Keeping one direction of a positive remainder for a sech-type well on the line

(a) A particle on the line has H = −d²/dx² + V with V = −sech⁴x − 12 sech⁶x (ħ²/2m = 1). E₀ is its lowest energy. Compare V with a solvable potential, then improve that bound by the Cauchy–Schwarz inequality.
(b) As in (a), with V = −2 sech⁴x − 12 sech⁶x.

Bounds are rounded outwards (lower ones down, upper ones up). Percentages come from the rounded numbers as printed.

(a) The ground state has no node, so work among even states. Put y = sech²x ∈ (0, 1], so that y′ = −2y tanh x, tanh²x = 1 − y and V = −y² − 12y³.

With the Pöschl–Teller potential V₀ = −63y/4, H₀ has levels eₙ = −(7/2 − 2n)² for n < 7/4, and a continuum from 0. It has φ = (sech x)^(7/2) at energy e₀ = −49/4 and a gap Δ = 10 above it. The remainder P = V − V₀ is nonnegative,
  V − V₀ = 63y/4 − y² − 12y³ = y(1 − y)(13 + 12y) + 11y/4 ≥ 0
and dropping it gives E₀ ≥ −49/4.

Keep instead P ≥ |Pφ⟩⟨Pφ|/⟨P⟩ and H₀ ≥ e₀ + Δ(1 − |φ⟩⟨φ|). Their sum exceeds e₀ by at least the lower eigenvalue δ of a 2 × 2 matrix on the span of φ and Pφ, with trace Δ + ⟨P²⟩/⟨P⟩ and determinant Δ⟨P⟩. Averaging over the normalized φ², ⟨yⁿ⁺¹⟩/⟨yⁿ⟩ = (2n + 7)/(2(n + 4)), so ⟨y⟩ = 7/8, ⟨y²⟩ = 63/80, ⟨y³⟩ = 231/320, ⟨y⁴⟩ = 429/640, ⟨y⁵⟩ = 1287/2048 and ⟨y⁶⟩ = 2431/4096. Then
  ⟨P⟩ = ⟨63y/4 − y² − 12y³⟩ = 441/32 − 63/80 − 693/80 = 693/160
  ⟨P²⟩ = ⟨3969y²/16 − 63y³/2 − 377y⁴ + 24y⁵ + 144y⁶⟩ = 250047/1280 − 14553/640 − 161733/640 + 3861/256 + 21879/256 = 5235/256
  trace = 10 + (5235/256)/(693/160) = 27205/1848 and determinant = 693/16
so E₀ ≥ −49/4 + δ = −49/4 + 27205/3696 − √((27205/3696)² − 693/16) > −8.186. From above, φ itself gives E₀ ≤ −49/4 + 693/160 = −1267/160 < −7.918.

Take ψ = (1 + 2y)φ with φ = sech³x, so that ψ′/φ = (−3 − 10y) tanh x. Averaging over the normalized φ², ⟨yⁿ⁺¹⟩/⟨yⁿ⟩ = 2(n + 3)/(2n + 7), so ⟨y⟩ = 6/7, ⟨y²⟩ = 16/21, ⟨y³⟩ = 160/231, ⟨y⁴⟩ = 640/1001 and ⟨y⁵⟩ = 256/429. Then
  norm = ⟨1 + 4y + 4y²⟩ = 1 + 24/7 + 64/21 = 157/21
  kinetic = ⟨9 + 51y + 40y² − 100y³⟩ = 9 + 306/7 + 640/21 − 16000/231 = 3217/231
  potential = ⟨−y² − 16y³ − 52y⁴ − 48y⁵⟩ = −16/21 − 2560/231 − 2560/77 − 4096/143 = −10544/143
and E₀ ≤ (3217/231 − 10544/143)/(157/21) < −7.999.

So −8.186 ≤ E₀ ≤ −7.999, a gap of 3.7% of the zero-point energy (4.99). Numerically (uncertified) E₀ ≈ −8.0107. On the same scale the lower bounds −12.250 and −8.186 miss it by 85% and 3.5%, and the upper bounds −7.918 and −7.999 by 1.9% and 0.23%. The projection recovers 96% of what dropping P lost.

(b) Put y = sech²x ∈ (0, 1], so that y′ = −2y tanh x, tanh²x = 1 − y and V = −2y² − 12y³.

With the Pöschl–Teller potential V₀ = −63y/4, H₀ has levels eₙ = −(7/2 − 2n)² for n < 7/4, and a continuum from 0. It has φ = (sech x)^(7/2) at energy e₀ = −49/4 and a gap Δ = 10 above it. The remainder P = V − V₀ is nonnegative,
  V − V₀ = 63y/4 − 2y² − 12y³ = y(1 − y)(14 + 12y) + 7y/4 ≥ 0
and dropping it gives E₀ ≥ −49/4.

Averaging over the normalized φ², ⟨yⁿ⁺¹⟩/⟨yⁿ⟩ = (2n + 7)/(2(n + 4)), so ⟨y⟩ = 7/8, ⟨y²⟩ = 63/80, ⟨y³⟩ = 231/320, ⟨y⁴⟩ = 429/640, ⟨y⁵⟩ = 1287/2048 and ⟨y⁶⟩ = 2431/4096. Then
  ⟨P⟩ = ⟨63y/4 − 2y² − 12y³⟩ = 441/32 − 63/40 − 693/80 = 567/160
  ⟨P²⟩ = ⟨3969y²/16 − 63y³ − 374y⁴ + 48y⁵ + 144y⁶⟩ = 250047/1280 − 14553/320 − 80223/320 + 3861/128 + 21879/256 = 4737/320
  trace = 10 + (4737/320)/(567/160) = 5359/378 and determinant = 567/16
so E₀ ≥ −49/4 + δ = −49/4 + 5359/756 − √((5359/756)² − 567/16) > −9.010. From above, φ itself gives E₀ ≤ −49/4 + 567/160 = −1393/160 < −8.706.

The state ψ = (sech x)^a has ⟨yⁿ⁺¹⟩/⟨yⁿ⟩ = 2(a + n)/(2a + 2n + 1), and kinetic energy a²/(2a + 1). So ⟨H⟩ = a²/(2a + 1) − 8a(a + 1)/((2a + 1)(2a + 3)) − 96a(a + 1)(a + 2)/((2a + 1)(2a + 3)(2a + 5)), which has a minimum near a = 4.57, and a = 5 gives E₀ ≤ 25/11 − 240/143 − 1344/143 = −1259/143 < −8.804.

So −9.010 ≤ E₀ ≤ −8.804, a gap of 4.0% of the zero-point energy (5.17). Numerically (uncertified) E₀ ≈ −8.8338. On the same scale the lower bounds −12.250 and −9.010 miss it by 66% and 3.4%, and the upper bounds −8.706 and −8.804 by 2.5% and 0.58%. The projection recovers 95% of what dropping P lost.